Density-matrix bounds for H₃NOH⁺ as its N–H1 and N–H2 bonds stretch, (8e, 8o)

The model geometry is Cs, with these bond lengths in Å: N–O 1.38; N–H1, N–H2 1.03; N–H3 1.03; O–H4 0.97. Angles: H3–N–O 105°, H1–N–O 113°, H4–O–N 109°. Dihedrals: H1–N–O–H4 63°, H3–N–O–H4 180°. From there N–H1 and N–H2 are set to r = 0.9, 1.03, 1.2, 1.5, 1.8, 2.1 and 2.6 Å, the pieces moving rigidly. At each point H is the Coulomb Hamiltonian of 8 electrons in the 8 natural orbitals of a ¹A′ CASSCF/cc-pVDZ solution, with 5 inner orbitals (4 a′, 1 a″) kept full. This finite model is defined by its integrals in double precision, and its lower bounds say nothing about the continuum.

Orbitals at 1.03 Å (Cs labels; main atomic weights):
1 (a′): σ(N–H); N 2s 57%, H1/H2 1s 21%
2 (a″): σ(N–H1, N–H2); N 2p 65%, H1/H2 1s 34%
3 (a′): σ(N–H3); N 2p 66%, H3 1s 21%
4 (a′): σ(N–O); O 2p 49%, N 2p 44%
5 (a′): σ*(N–O); O 2p 42%, N 2p 35%
6 (a′): σ*(N–H3); H3 1s 39%, N 2p 28%, non-valence 12%
7 (a″): σ*(N–H1, N–H2); H1/H2 1s 60%, N 2p 29%, non-valence 11%
8 (a′): σ*(N–H); H1/H2 1s 36%, N 2s 26%, H3 1s 20%, non-valence 11%

E(r) is H's lowest singlet eigenvalue, in millihartree (mEh) from −131.328 hartree. The correlation energy will mean its depth below the restricted Hartree–Fock solution of H that is reached from Φ, the closed-shell determinant of these orbitals with most weight in that state. How do the lower bounds hold up along this path, and do MP2 or coupled cluster fall below them?

Energy bounds are rounded outwards (lower ones down, upper ones up), and MP2, CCSD and CCSD(T) energies towards E. The bounds' gaps, and the percentages that follow, come from the printed numbers.

⟨H⟩ is linear in the one- and two-electron density matrices (the moments), so its minimum under conditions that every state obeys is a lower bound, here certified in interval arithmetic. The minimizing moments are called the optimum. With annihilators a, occupations n = a†a and their total N, ⟨B†B⟩ ≥ 0 for any linear combination B of monomials aa (D), a†a† (Q) or a†a (G). For aaa (T1) or a†aa (T2), the three-electron terms cancel in ⟨B†B + BB†⟩ ≥ 0. The moments are spin-invariant, and obey the sum rules ⟨X(N − 8)⟩ = ⟨XS_z⟩ = 0 for X = 1 or a†a.

Full CI gives the trial state Ψ (¹A′), which is numerically exact, so the gaps below are the lower bounds' own slack.
r | natural occupations | weight of Φ | correlation energy | E ≤
0.9 Å | 1.99 1.98 1.98 1.97 0.03 0.02 0.02 0.01 | 0.96 | 107 | −77.728
1.03 Å | 1.98 1.98 1.98 1.96 0.03 0.02 0.02 0.02 | 0.95 | 116 | −116.639
1.2 Å | 1.98 1.97 1.96 1.96 0.04 0.03 0.03 0.02 | 0.94 | 129 | −90.149
1.5 Å | 1.98 1.96 1.94 1.92 0.07 0.07 0.04 0.02 | 0.91 | 154 | 14.405
1.8 Å | 1.98 1.96 1.89 1.84 0.14 0.13 0.04 0.02 | 0.84 | 182 | 111.922
2.1 Å | 1.98 1.96 1.80 1.69 0.27 0.24 0.04 0.02 | 0.74 | 214 | 180.265
2.6 Å | 1.98 1.97 1.94 1.09 0.91 0.05 0.04 0.02 | 0.51 | 277 | 231.740

Lower bounds, with each gap as a share of the correlation energy:
r | DQ | DQG | DQG+T1 | DQG+T1+T2
0.9 Å | −620 (507%) | −90.16 (12%) | −80.85 (2.9%) | −77.980 (0.24%)
1.03 Å | −719 (519%) | −131.59 (13%) | −120.42 (3.3%) | −116.979 (0.29%)
1.2 Å | −766 (524%) | −108.38 (14%) | −94.90 (3.7%) | −90.631 (0.37%)
1.5 Å | −759 (502%) | −8.4 (15%) | 7.78 (4.3%) | 13.613 (0.51%)
1.8 Å | −739 (468%) | 85.4 (15%) | 103.61 (4.6%) | 110.764 (0.64%)
2.1 Å | −753 (436%) | 151.2 (14%) | 170.91 (4.4%) | 178.846 (0.66%)
2.6 Å | −704 (338%) | 218.09 (4.9%) | 226.86 (1.8%) | 231.341 (0.14%)
mean seconds | 0.1 | 0.2 | 0.6 | 4.3

Next is the DQG optimum, uncertified. An eigenvalue is the least value of a condition's mean square over B with coefficients of norm 1 (– if above −10⁻⁵).
r | DQG gap | largest difference from Ψ's occupations | T1 eigenvalue | T2 eigenvalue | gap closed by T1
0.9 Å | 12.432 | 0.0045 | −0.0062 | −0.011 | 75%
1.03 Å | 14.951 | 0.0066 | −0.0082 | −0.014 | 75%
1.2 Å | 18.231 | 0.0085 | −0.012 | −0.019 | 74%
1.5 Å | 22.805 | 0.010 | −0.014 | −0.023 | 71%
1.8 Å | 26.522 | 0.014 | −0.021 | −0.029 | 69%
2.1 Å | 29.065 | 0.017 | −0.026 | −0.038 | 68%
2.6 Å | 13.65 | 0.039 | −0.011 | −0.016 | 64%

At 1.03 Å, Ψ has the leading weights |22220000⟩ 0.952, |22202000⟩ 0.013, |22020200⟩ 0.0042 (digits are occupations of that point's natural orbitals, in order). The DQG optimum violates T1, for example on orbitals 1 [σ(N–H)], 4 [σ(N–O)], 5 [σ*(N–O)] and 8 [σ*(N–H)]. Take B₁ = a₄↑a₁↓a₁↑ and B₂ = a₈↓a₅↑a₄↑ (braces are anticommutators).
rounded mean of | Ψ | DQG
{B₁†, B₁} = n₁↑n₁↓n₄↑ + (1−n₁↑)(1−n₁↓)(1−n₄↑) = 1 − n₁↑ − n₁↓ − n₄↑ + n₁↑n₁↓ + n₁↑n₄↑ + n₁↓n₄↑ | 0.9703 | 0.9792
{B₂†, B₂} = n₄↑n₅↑n₈↓ + (1−n₄↑)(1−n₅↑)(1−n₈↓) | 0.0009 | −0.0002
{B₁†, B₂} = [n₄↑ + (1−n₄↑)]a†₁↑a†₁↓a₈↓a₅↑ = a†₁↑a†₁↓a₈↓a₅↑ | −0.0017 | −0.0408
The last column's −0.0002 for B₂ is already impossible, and the cross term makes it worse. For B = B₁ + 15B₂, ⟨B†B + BB†⟩ = 0.9792 − 225×0.0002 − 30×0.0408 = −0.2898, against 1.1218 in Ψ. Alone, this 2×2 block gives E ≥ −131.34, closing 1.7% of the gap.

That optimum also violates T2, for example on orbitals 1 [σ(N–H)], 4 [σ(N–O)] and 8 [σ*(N–H)]. Take B₁ = a†₈↓a₄↑a₁↑ and B₂ = a†₁↓a₈↑a₁↑.
rounded mean of | Ψ | DQG
{B₁†, B₁} = n₁↑n₄↑(1−n₈↓) + (1−n₁↑)(1−n₄↑)n₈↓ = n₈↓ + n₁↑n₄↑ − n₁↑n₈↓ − n₄↑n₈↓ | 0.9696 | 0.9775
{B₂†, B₂} = n₁↑(1−n₁↓)n₈↑ + (1−n₁↑)n₁↓(1−n₈↑) | 0.0032 | 0.0002
{B₁†, B₂} = [n₁↑ + (1−n₁↑)]a†₁↓a†₄↑a₈↓a₈↑ = a†₁↓a†₄↑a₈↓a₈↑ | 0.0166 | 0.0413
In the last column the cross term's size exceeds the Cauchy–Schwarz limit √(0.9775×0.0002) = 0.0140. For B = B₁ − 15B₂, ⟨B†B + BB†⟩ = 0.9775 + 225×0.0002 − 30×0.0413 = −0.2165, against 1.1916 in Ψ. Alone, this 2×2 block gives E ≥ −131.48, closing 0.7% of the gap.

At 2.1 Å, where the DQG gap is largest in mEh, Ψ has the leading weights |22220000⟩ 0.738, |22111100⟩ 0.091, |22200200⟩ 0.049. The DQG optimum violates T1, for example on orbitals 4 [σ(N–H1, N–H2)] and 5, 6 [σ*(N–H1, N–H2)]. Take B₁ = a₆↑a₅↓a₅↑ and B₂ = a₆↑a₄↓a₄↑.
rounded mean of | Ψ | DQG
{B₁†, B₁} = n₅↑n₅↓n₆↑ + (1−n₅↑)(1−n₅↓)(1−n₆↑) = 1 − n₅↑ − n₅↓ − n₆↑ + n₅↑n₅↓ + n₅↑n₆↑ + n₅↓n₆↑ | 0.773 | 0.778
{B₂†, B₂} = n₄↑n₄↓n₆↑ + (1−n₄↑)(1−n₄↓)(1−n₆↑) | 0.044 | 0.022
{B₁†, B₂} = [n₆↑ + (1−n₆↑)]a†₅↑a†₅↓a₄↓a₄↑ = a†₅↑a†₅↓a₄↓a₄↑ | −0.182 | −0.176
In the last column the cross term's size exceeds the Cauchy–Schwarz limit √(0.778×0.022) = 0.131. For B = B₁ + 4B₂, ⟨B†B + BB†⟩ = 0.778 + 16×0.022 − 8×0.176 = −0.278, against 0.021 in Ψ. Alone, this 2×2 block gives E ≥ 151.5, closing 1.0% of the gap.

That optimum also violates T2, for example on orbitals 3, 4 [σ(N–H1, N–H2)] and 5 [σ*(N–H1, N–H2)]. Take B₁ = a†₅↓a₄↑a₃↑ and B₂ = a†₄↓a₅↑a₃↑.
rounded mean of | Ψ | DQG
{B₁†, B₁} = n₃↑n₄↑(1−n₅↓) + (1−n₃↑)(1−n₄↑)n₅↓ = n₅↓ + n₃↑n₄↑ − n₃↑n₅↓ − n₄↑n₅↓ | 0.772 | 0.782
{B₂†, B₂} = n₃↑(1−n₄↓)n₅↑ + (1−n₃↑)n₄↓(1−n₅↑) | 0.047 | 0.026
{B₁†, B₂} = −[n₃↑ + (1−n₃↑)]a†₄↑a†₄↓a₅↓a₅↑ = −a†₄↑a†₄↓a₅↓a₅↑ | 0.182 | 0.176
In the last column the cross term's size exceeds the Cauchy–Schwarz limit √(0.782×0.026) = 0.143. For B = B₁ − 4B₂, ⟨B†B + BB†⟩ = 0.782 + 16×0.026 − 8×0.176 = −0.210, against 0.068 in Ψ. Alone, this 2×2 block gives E ≥ 151.4, closing 0.7% of the gap.

At 2.6 Å, Ψ has the leading weights |22220000⟩ 0.511, |22202000⟩ 0.429, |22111100⟩ 0.0089. The DQG optimum violates T2, for example on orbitals 4 [σ(N–H1, N–H2)], 5 [nonbonding] and 6 [σ*(N–H1, N–H2)]. Take B₁ = a†₄↓a₅↑a₄↑ and B₂ = a†₆↓a₆↑a₅↑.
rounded mean of | Ψ | DQG
{B₁†, B₁} = n₄↑(1−n₄↓)n₅↑ + (1−n₄↑)n₄↓(1−n₅↑) = n₄↓ − n₄↑n₄↓ + n₄↑n₅↑ − n₄↓n₅↑ | 0.0073 | 0.0266
{B₂†, B₂} = n₅↑n₆↑(1−n₆↓) + (1−n₅↑)(1−n₆↑)n₆↓ | 0.0028 | 0.0034
{B₁†, B₂} = −[n₅↑ + (1−n₅↑)]a†₄↑a†₆↓a₆↑a₄↓ = −a†₄↑a†₆↓a₆↑a₄↓ | 0.0044 | 0.0141
In the last column the cross term's size exceeds the Cauchy–Schwarz limit √(0.0266×0.0034) = 0.0095. For B = B₁ − 2B₂, ⟨B†B + BB†⟩ = 0.0266 + 4×0.0034 − 4×0.0141 = −0.0162, against 0.0009 in Ψ. Alone, this 2×2 block, the better of two tried, gives E ≥ 218.28, closing 1.4% of the gap.

MP2, CCSD (iterated from the CISD amplitudes) and CCSD(T) are floating-point values for the same H, on the restricted Hartree–Fock solution that Φ relaxes to. A value below a lower bound is marked with the first rung that shows it. Unmarked values lie above E.
r | HOMO–LUMO gap (hartree) | MP2 | CCSD | CCSD(T)
0.9 Å | 1.28 | −61.3 | −77.23 | −77.47
1.03 Å | 1.26 | −98.4 | −115.99 | −116.31
1.2 Å | 1.13 | −69.2 | −89.23 | −89.66
1.5 Å | 0.78 | 42.2 | 16.14 | 15.31
1.8 Å | 0.53 | 151.8 | 115.5 | 113.36
2.1 Å | 0.35 | 241.6 | 188.5 | 181.97
2.6 Å | 0.16 | 310.6 | 233.35 | 228.6 < DQG+T1+T2
CCSD(T) is below this H's exact energy at 2.6 Å, by at least 231.341 − 228.6 = 2.741 mEh (0.99% of the correlation energy).

One point's lower bound and another's upper bound enclose E(2.6 Å) − E(1.03 Å), which the trial energies put at 348.379.
conditions | at least | at most | width over that
DQG | 218.09 − (−116.639) = 334.729 | 231.740 − (−131.59) = 363.33 | 8.2%
DQG+T1 | 226.86 − (−116.639) = 343.499 | 231.740 − (−120.42) = 352.16 | 2.5%
DQG+T1+T2 | 231.341 − (−116.639) = 347.98 | 231.740 − (−116.979) = 348.719 | 0.21%
DQG proves that 1.03 Å is the lowest of these points in this orbital space, whereas DQ cannot rule out 0.9 Å, 1.2 Å, 1.5 Å, 1.8 Å, 2.1 Å or 2.6 Å.